E⊗e Jahn–Teller model: lowest level of a sector

A doublet (σz = ±1, σ₊ = σ₋† = |↑⟩⟨↓|) couples to the two circular components a and b of an untruncated vibration. In units of a's quantum,
H = a†a + b†b + 0.6(aσ₊ + a†σ₋) + 0.6(b†σ₊ + bσ₋).
Enclose the lowest energy E among the states that H connects to |0,1,↓⟩ (no quanta in a, one in b).

Bounds are rounded outwards (lower ones down, upper ones up). Gaps, misses and percentage errors come from the printed numbers.

aσ₊ annihilates |0,1,↓⟩, and b†σ₊ and a†σ₋ alternately generate |0,1,↓⟩, |0,2,↑⟩, |1,2,↓⟩, |1,3,↑⟩, |2,3,↓⟩, …. In this chain d(n) = ⟨n|H|n⟩ and β(n) = ⟨n−1|H|n⟩², counting sites from 0.
|j,j+1,↓⟩: d(2j) = j + (j+1) = 2j + 1, β(2j) = 0.36j.
|j,j+2,↑⟩: d(2j+1) = j + (j+2) = 2j + 2, β(2j+1) = 0.36(j+2).
Thus d = 1, 2, 3, 4, 5, 6, 7, 8, … and β = 0, 0.72, 0.36, 1.08, 0.72, 1.44, 1.08, 1.8, ….

For any weight q > 0, a link can lower the energy by at most qψ(n)² + (β/q)ψ(n−1)², by a completed square. So H ≥ diag R, with R(n) = d(n) − q(n) − β(n+1)/q(n+1) and q(0) = 0. The weights q(2j) = 2j and q(2j+1) = 0.64(j+2) give
R(2j) = 2j + 1 − 2j − 0.5625 = 0.4375,
R(2j+1) = 2j + 2 − 0.64(j+2) − 0.18 = 1.36j + 0.54.
So R = 0.4375, 0.54, 0.4375, 1.9, 0.4375, … and E ≥ R(0) = 0.4375.

Now keep sites 0 to 4 exact. For the tail, q(2j) = j and q(2j+1) = j+2 give
R(2j) = 2j + 1 − j − 0.36 = j + 0.64,
R(2j+1) = 2j + 2 − (j+2) − 0.36 = j − 0.36.
Beyond site 4, R(n) ≥ R(5) = 1.64 ≥ x = 0.471, so there the pivots of H − x, eliminated inwards by p(n) = d(n) − x − β(n+1)/p(n+1), are at least q(n). From q(5) = 4, rounding down:
p(4): 4.529 − 1.44/4 → 4.169
p(3): 3.529 − 0.72/4.169 → 3.356
p(2): 2.529 − 1.08/3.356 → 2.207
p(1): 1.529 − 0.36/2.207 → 1.365
p(0): 0.529 − 0.72/1.365 → 0.001
All are positive, so E ≥ 0.471. The state ψ = (20, −12, 3, −1) has Σψ² = 554 and Σdψ² = 400 + 288 + 27 + 4 = 719, and the links subtract 2(240√0.72 + 36√0.36 + 3√1.08) ≥ 456.72, so ⟨H⟩ ≤ (719 − 456.72)/554 ≤ 0.474.

The coupling lowers the level by S = d(0) − E ≈ 0.528. Each row is a separate certificate, whose pivots keep more digits than the worked ones.
last site kept | lower (pivots) | upper (chain cut there) | gap/S | time
1 | 0.41 | 0.52 | 0.21 | 2 ms
2 | 0.4715 | 0.4780 | 0.012 | 3 ms
3 | 0.47193 | 0.47264 | 0.0013 | 3 ms
4 | 0.472322 | 0.472349 | 5.1e-5 | 2 ms
5 | 0.4723285 | 0.4723300 | 2.8e-6 | 3 ms
6 | 0.472329317 | 0.472329355 | 7.2e-8 | 3 ms

The bound 0.4375 misses by 6.6% of S, of which 88% is ⟨R⟩ − R(0) and 12% the dropped squares. Uncertified, ⟨a†a⟩ ≈ 0.0223, ⟨b†b⟩ ≈ 1.30 and ⟨σz⟩ ≈ −0.451.

Second-order perturbation theory about site 0 gives 1 − 0.72/1 ≈ 0.280, which is too low by 36% of S. Fourth order adds (0.72/1²)(0.72/1 − 0.36/2) ≈ 0.389, and the sum, 0.669, is too high by 37% of S.

With the couplings scaled by λ, new round weights, and the miss and S taken from each row's upper bound:
λ | bound from the least R | E | its miss/S
0.25 | 0.95500 | [0.95641, 0.95642] | 3.3%
0.5 | 0.8200 | [0.8389, 0.8390] | 12%
1.5 | −0.0800 | [0.0115, 0.0116] | 9.3%
2 | −0.6000 | [−0.5095, −0.5094] | 6.0%
3 | −2.020 | [−1.710, −1.709] | 11%